Necessary and sufficient conditions for the well e^(−r) − e^(−3r/2) to bind

In the continuum in three dimensions, H = −∇² − g v(r) (ħ = 1, mass ½), with v(r) = e^(−r) − e^(−3r/2). For angular momenta ℓ = 0, 1, 2, 5, 6, 7 and 12, bound the coupling at which the first bound state appears.

Bounds and their coefficients are rounded outwards (lower bounds down, sufficient couplings up). The table of lower bounds and the errors come from the printed numbers.

With t = ln r and λ = ℓ + ½, a sector binds exactly when some w(t), which stands for √r times the radial function, has ∫(w′² + λ²w²) dt < g∫q w² dt, where q = r²v. Hölder's inequality and the sharp Sobolev inequality on the line then require g^p I(p) ≥ C(2λ)^(2p−1), with I(p) = ∫q^p dt and C = p^p Γ(p)²/((p − 1)^(p−1) Γ(2p)) (Glaser–Martin–Grosse–Thirring). p = 1 is Bargmann's condition.

I(1) = ∫ [r e^(−r) − r e^(−3r/2)] dr = 1 − 4/9 = 5/9 ≈ 0.555556, so g ≥ 18λ/5
I(5/4) = ∫ r^(3/2) (e^(−r) − e^(−3r/2))^(5/4) dr ≈ 0.3844375, so g ≥ 5.5399λ^(6/5)
I(3/2) = ∫ r²(e^(−r) − e^(−3r/2))^(3/2) dr ≈ 0.271994, so g ≥ 6.0833λ^(4/3)
I(2) = ∫ [r³e^(−2r) − 2r³e^(−5r/2) + r³e^(−3r)] dr = 3/8 − 192/625 + 2/27 = 19153/135000 ≈ 0.141874, so g ≥ 6.1312λ^(3/2)
I(3) = ∫ [r⁵e^(−3r) − 3r⁵e^(−7r/2) + 3r⁵e^(−4r) − r⁵e^(−9r/2)] dr = 40/243 − 23040/117649 + 45/512 − 2560/177147 ≈ 0.0422116, so g ≥ 5.5458λ^(5/3)
I(4) = ∫ [r⁷e^(−4r) − 4r⁷e^(−9r/2) + 6r⁷e^(−5r) − 4r⁷e^(−11r/2) + r⁷e^(−6r)] dr ≈ 0.0133511, so g ≥ 5.0478λ^(7/4)
I(6) = ∫ [r¹¹e^(−6r) − 6r¹¹e^(−13r/2) + 15r¹¹e^(−7r) − 20r¹¹e^(−15r/2) + 15r¹¹e^(−8r) − 6r¹¹e^(−17r/2) + r¹¹e^(−9r)] dr ≈ 0.00145733, so g ≥ 4.4310λ^(11/6)
p → ∞ is Hardy's bound. q peaks at r ≈ 2.50, where dq/dr = r(3r − 4)e^(−3r/2)/2 − r(r − 2)e^(−r) vanishes, and q ≤ 0.36605 gives g ≥ 2.7318λ².

The resulting lower bounds on g are:
ℓ | p = 1 | 5/4 | 3/2 | 2 | 3 | 4 | 6 | ∞
0 | 1.80 | 2.411 | 2.414 | 2.16 | 1.74 | 1.50 | 1.24 | 0.682
1 | 5.40 | 9.01 | 10.44 | 11.263 | 10.90 | 10.2 | 9.31 | 6.14
2 | 9.00 | 16.6 | 20.6 | 24.2 | 25.538 | 25.08 | 23.7 | 17.0
5 | 19.8 | 42.8 | 59.0 | 79.0 | 95.0 | 99.7 | 100.88 | 82.6
6 | 23.4 | 52.3 | 73.7 | 101 | 125 | 133.5 | 137.03 | 115
7 | 27.0 | 62.1 | 89.3 | 125 | 159 | 171.5 | 178.14 | 153
12 | 45.0 | 114 | 176 | 270 | 373 | 419 | 454 | 426

Martin's s-wave condition is g² ∫v dr ∫r²v dr ≥ 1. Here ∫v dr = 1 − 2/3 = 1/3 ≈ 0.333333 and ∫r²v dr = 2 − 16/27 = 38/27 ≈ 1.40741, so g ≥ 1.45.

Any trial w gives a sufficient coupling, the left side's integral over the right's. Calogero's has a kink at r = R, and the Sobolev optimizers are smooth.
ℓ = 0: √min(r/R, R/r) with R = 2.3 gives 1/0.36061, or 2.78. √sech(ln(r/2.2)) gives (3π/8)/0.478530, or 2.462.
ℓ = 1: min(r/R, R/r)^(3/2) with R = 2.4 gives 3/0.19906, or 15.1. sech(3 ln(r/2.3)/2) gives 4/0.352513, or 11.348.
ℓ = 2: min(r/R, R/r)^(5/2) with R = 2.5 gives 5/0.13335, or 37.5. sech²(5 ln(r/2.4)/4) gives 8/0.312447, or 25.605.
ℓ = 5: min(r/R, R/r)^(11/2) with R = 2.5 gives 11/0.065066, or 170. sech⁵(11 ln(r/2.4)/10) gives (512/21)/0.240935, or 101.20.
ℓ = 6: min(r/R, R/r)^(13/2) with R = 2.5 gives 13/0.055398, or 235. sech⁵(13 ln(r/2.4)/10) gives (6656/231)/0.210000, or 137.209.
ℓ = 7: min(r/R, R/r)^(15/2) with R = 2.5 gives 15/0.048203, or 312. sech⁵(3 ln(r/2.5)/2) gives (2560/77)/0.1856218, or 179.12.
ℓ = 12: min(r/R, R/r)^(25/2) with R = 2.5 gives 25/0.029150, or 858. sech⁸(25 ln(r/2.5)/16) gives (163840/2431)/0.143579, or 469.5.

A validated node count gives the true thresholds, and relative errors are measured from the middle of its interval. The table has them for the better upper bound and for the best finite p above. Its last columns share out the latter's loss, unless that is negligible, between the two inequalities, in the true state (uncertified).
ℓ | between | upper bound's error | p | its error | Hölder's share | Sobolev's
0 | 2.4479 and 2.4480 | 0.57% | 3/2 | 1.4% | 74% | 26%
1 | 11.3194 and 11.3195 | 0.25% | 2 | 0.50% | 70% | 30%
2 | 25.5855 and 25.5856 | 0.076% | 3 | 0.19% | 77% | 23%
5 | 101.051 and 101.052 | 0.15% | 6 | 0.17% | 59% | 41%
6 | 137.1220 and 137.1221 | 0.063% | 6 | 0.067% | 67% | 33%
7 | 178.653 and 178.654 | 0.26% | 6 | 0.29% | 56% | 44%
12 | 468.25 and 468.26 | 0.27% | 6 | 3.0% | 52% | 48%